Band minimum with Rashba spin–orbit coupling and a Zeeman term, in a hexagonal lattice with plane group p3

A spin-½ particle in the infinite plane has H = p² + 0.8 p₁σy − 0.8 p₂σx + 0.1 σz + V, where p₁ and p₂ are the components of −i∇ along ∇x and across it (on the side of ∇y), and

V = −0.5 C₁ − 0.4 C₂ + 0.3 C₃
C₁ = cos x + cos y + cos(x − y)
C₂ = sin x − sin y − sin(x − y)
C₃ = sin(3x − y) − sin(2x − 3y) − sin(x + 2y)

The coordinates are the phases bᵢ·r of the cell's reciprocal basis, so ∇² = ∂x² + ∂x∂y + ∂y², with energies in units of ħ²b₁²/2m. Reciprocal vectors G = (h, j) have integer entries, and |G|² = h² + hj + j². Bound its least energy E₁ over all Bloch vectors.

Bounds are rounded outwards (lower ones down, upper ones up), and squared distances are rounded up. Percentages come from the printed numbers.

Term by term V ≥ −(0.5×3 + 0.4×3 + 0.3×3) = −3.6, and subdividing the cell proves V ≥ v = −1.58. First bound E₀, the least energy of p² + V, whose eigenfunction is positive and so fully symmetric.

function | t = p² | mean square
f₁ = 1 | 0 | 1
f₂ = cos x + cos y + cos(x − y) | 1 | 3/2
f₃ = sin x − sin y − sin(x − y) | 1 | 3/2
f₄ = cos(2x − y) + cos(x − 2y) + cos(x + y) | 3 | 3/2
f₅ = sin(2x − y) − sin(x − 2y) − sin(x + y) | 3 | 3/2
f₆ = cos 2x + cos 2y + cos(2x − 2y) | 4 | 3/2
f₇ = sin 2x − sin 2y − sin(2x − 2y) | 4 | 3/2
f₈ = sin(3x − y) − sin(2x − 3y) − sin(x + 2y) | 7 | 3/2
f₉ = sin(3x − 2y) − sin(2x + y) − sin(x − 3y) | 7 | 3/2
f₁₀ = sin 3x − sin 3y − sin(3x − 3y) | 9 | 3/2
f₁₁ = sin(4x − 2y) − sin(2x − 4y) − sin(2x + 2y) | 12 | 3/2
f₁₂ = sin(4x − y) − sin(3x − 4y) − sin(x + 3y) | 13 | 3/2

C₁f₁ = f₂
C₂f₁ = f₃
C₃f₁ = f₈
Vf₁ = −0.5 f₂ − 0.4 f₃ + 0.3 f₈
C₁f₂ = (3/2) f₁ + f₂ + f₄ + (1/2) f₆
C₂f₂ = −f₃ + (1/2) f₇
C₃f₂ = (1/2) f₅ + (1/2) f₇ + (1/2) f₉ + (1/2) f₁₀ + (1/2) f₁₁ + (1/2) f₁₂
Vf₂ = −0.75 f₁ − 0.5 f₂ + 0.4 f₃ − 0.5 f₄ + 0.15 f₅ − 0.25 f₆ − 0.05 f₇ + 0.15 f₉ + 0.15 f₁₀ + 0.15 f₁₁ + 0.15 f₁₂

Orthogonal to f₁ and f₂, p² + V ≥ t + v ≥ 1 − 1.58 = −0.58. So E = −0.867 is a lower bound if the Schur complement of p² + V − E on f₁ and f₂ is nonnegative. Each other function lowers that by at most the product of its couplings over t + v − E, which leaves [[a, b], [b, c]], with
a = 0.867 − 0.24/0.287 − 0.135/6.287 ≥ 0.0092
c = 2.0505 − 0.24/0.287 − 0.40875/2.287 − 0.0975/3.287 − 0.03375/6.287 − 0.03375/8.287 − 0.03375/11.287 − 0.03375/12.287 ≥ 0.9906
|b| = |−0.75 + 0.24/0.287| ≤ 0.0863
As a > 0 and ac ≥ b², E₀ ≥ −0.867. From above, f₁ + u f₂ has energy (−1.5 u + 0.75 u²)/(1 + 1.5 u²), and u = 0.55 gives E₀ ≤ −0.411. More functions give −0.4802 ≤ E₀ ≤ −0.4801.

Without V the least energy is min [p² − √(0.64 p² + 0.01)] = −0.175625, so E₁ ≥ −1.756. Multiplying the minimizing spinor plane wave by that eigenfunction gives E₁ ≤ E₀ − 0.175625 ≤ −0.655. Completing squares, H = (p₁ + 0.4σy)² + (p₂ − 0.4σx)² − 0.32 + 0.1σz + V. A gauge field, even a matrix one, can't bring the kinetic energy below that of the spinor's modulus, so this diamagnetic inequality gives E₁ ≥ E₀ − 0.32 − 0.1 ≥ −0.901. Or give a share s of p² to the spin terms and the rest to V, and add the two parts' least energies. These rows include the best of s = 0.1, 0.2, …, 0.9:

s | spin part ≥ | lattice part ≥ | E₁ ≥
0.3 | −0.539 | −0.610 | −1.149
0.5 | −0.328 | −0.733 | −1.061
0.7 | −0.240 | −0.902 | −1.142

V's symmetries, with the spin turned to match, leave 1/3 of the zone, a polygon with corners Γ = (0, 0), M′ = (1/2, −1/2), M = (0, 1/2), K′ = (2/3, −1/3) and K = (1/3, 1/3). Keep 146 spinor waves, and use H ≥ p² − 0.8 |p| − 1.68 on the rest, with |p| ≥ |G| − max |k|, in a Schur complement at energy 0.4, to get a lower matrix. Cut the domain into cells, and let μ be the lower matrix's least eigenvalue at k, which is at most the lowest band there. For any point c, μ − |k − c|² is concave in k, so its least value at the corners bounds the whole cell. With rounded entries, eight triangles give E₁ ≥ −0.851:

corners | μ there | c | squared distance to c | least difference
Γ, M, (1/6, 1/6) | −0.771, −0.791, −0.781 | (0, 0.27) | 0.073, 0.053, 0.022 | −0.844
Γ, (1/3, −1/6), (1/6, 1/6) | −0.771, −0.787, −0.781 | (0.2, −0.01) | 0.039, 0.022, 0.027 | −0.810
Γ, M′, (1/3, −1/6) | −0.771, −0.791, −0.787 | (0.27, −0.27) | 0.073, 0.053, 0.022 | −0.844
(1/6, 1/6), M, K | −0.781, −0.791, −0.785 | (0.15, 0.35) | 0.031, 0.023, 0.031 | −0.816
(1/6, 1/6), (1/3, −1/6), K | −0.781, −0.787, −0.785 | (0.33, 0.08) | 0.021, 0.061, 0.066 | −0.851
(1/3, −1/6), M′, K′ | −0.787, −0.791, −0.801 | (0.53, −0.34) | 0.035, 0.032, 0.020 | −0.823
(1/3, −1/6), (1/2, 0), K | −0.787, −0.791, −0.785 | (0.33, 0.08) | 0.061, 0.022, 0.066 | −0.851
(1/3, −1/6), K′, (1/2, 0) | −0.787, −0.801, −0.791 | (0.53, −0.19) | 0.035, 0.020, 0.032 | −0.823

Ritz's value at K′ gives E₁ ≤ −0.800516. The slack is the distance to the best upper bound, as a share of E₀ − E₁ ≈ 0.320. Now bisect the worst cell repeatedly, each half keeping its parent's bound if that is better. Here the corner values and distances aren't rounded.

method | E₁ ≥ | slack | time
diamagnetic | −0.901 | 31% | –
sharing, s = 0.5 | −1.061 | 81% | –
three triangles | −0.898 | 30% | 53 ms
eight triangles | −0.849 | 15% | 0.2 s
30 triangles | −0.8048 | 1.3% | 0.8 s
120 triangles | −0.800616 | 0.031% | 4.1 s

So −0.800616 ≤ E₁ ≤ −0.800516. At Γ the band is at least −0.771, so the minimum isn't there. The spin terms gain between 1.82 and 1.83 times what they do without V. At other couplings:

spin–orbit terms times | E₀ − E₁ | without V | a near-best k
0.5 | [0.142, 0.143] | 0.100 | (0, 0)
1 | [0.320, 0.321] | 0.176 | (0.67, −0.33)
1.5 | [0.585, 0.587] | 0.367 | (0.67, −0.33)